Dicke model of 5 qubits with a direct dipole coupling

N = 5 qubits with Pauli matrices X, Y, Z couple to an untruncated mode through q = a + a† and y = ΣXᵢ/√N. In units of a's quantum,
H = a†a + 0.25ΣZᵢ + qy + 0.1y².
Enclose the ground energy E over all spin sectors, and ⟨q²⟩.

Bounds are rounded outwards (lower ones down, upper ones up), and product states' energies are rounded up. Gaps come from the printed numbers.

With |A|² = A†A, a†a = |a − a†|²/4 + q²/4 − 1/2, so the commuting coordinates x = (q, y) have the potential xᵀKx/4, with K = [1, 2; 2, 0.4]. The qubits' splitting is Δ = 0.5. If their total spin were an oscillator (Holstein–Primakoff), the squared frequencies would be the eigenvalues of diag(1, 0.5)(K + diag(0, 0.5)), so z² − 1.45z − 1.55 = 0 and z ≈ −0.716, 2.17. A negative root means that ⟨X⟩ = 0 is unstable at large N, so there is no estimate. A product state with ⟨X⟩ = 0.991, and each mode in its best Gaussian state, gives E ≤ −4.58489. Ritz's method on 486 permutation-symmetric states about ⟨X⟩ = 0 gives E ≤ −4.58938, a gain of C ≈ 0.00449.

From below, subtract |A|²/4 for one operator A on each mode and each qubit, as if the ground state were a Gaussian in x.
For a: A = (a − a†) + 0.99q + 1.98y. Its commutator leaves (0.99 − 1)/2 = −0.005.
For a qubit: A = −icY + 1.9(X − y/√5) + (0.13q + 0.27y)/√5. Its own X has the weight 1.9 + (0.27 − 1.9)/5 = 1.574, so c = 0.5/1.574 ≈ 0.31766 makes the commutator supply 0.25Z. In the sum over the group, Σ(X − y/√N)² = N − y² and its cross terms cancel, so the group costs 5(c² + 1.9²)/4 ≤ 4.63864.
Let W's rows be the linear forms in x that end each A. What is left of K is
K + diag(0, 1.9²) − WᵀW = [0.003, 0.0047; 0.0047, 0.0167].
That is positive semidefinite, with the nonzero pivots 0.0030, 0.0093, so E ≥ −0.005 − 4.63864 = −4.64364.

With more digits, and with parts of W left out:
restriction | lower bound | gap/C | time
no x in the mode's A (adiabatic) | −5.085 | 110 | 10 ms
W diagonal | −5.123 | 119 | 20 ms
no q in the qubits' A | −4.636 | 10 | 10 ms
no y in the mode's A | −5.073 | 108 | 20 ms
no restriction | −4.63084 | 9.2 | 20 ms

Re-optimized squares give H + 0.05q² ≥ −3.77866 and H − 0.01q² ≥ −4.84361. Subtracting E ≤ −4.58938 and dividing shows 16.2144 ≤ ⟨q²⟩ ≤ 25.423 in the ground state, where a's vacuum has 1.

With one thing changed, and C taken afresh in each row:
change | product state's ⟨X⟩ | its energy | oscillator estimate | E | gap/C
mode–qubit couplings × 0.25 | 0 | −1.15000 | −1.19530 | [−1.19504, −1.19484] | 0.0045
× 0.5 | 0.678 | −1.209 | unstable | [−1.387, −1.368] | 0.12
× 0.75 | 0.966 | −2.474 | unstable | [−2.558, −2.490] | 4.3
× 1.5 | 0.998 | −10.7856 | unstable | [−10.8060, −10.7868] | 16
× 2 | 0.999 | −19.5167 | unstable | [−19.5311, −19.5201] | 3.2
each N × 4 | 0.99 | −18.3451 | unstable | [−18.3830, −18.3495] | 7.6
each N × 20 | 0.99 | −91.7336 | unstable | [−91.7700, −91.7384] | 6.6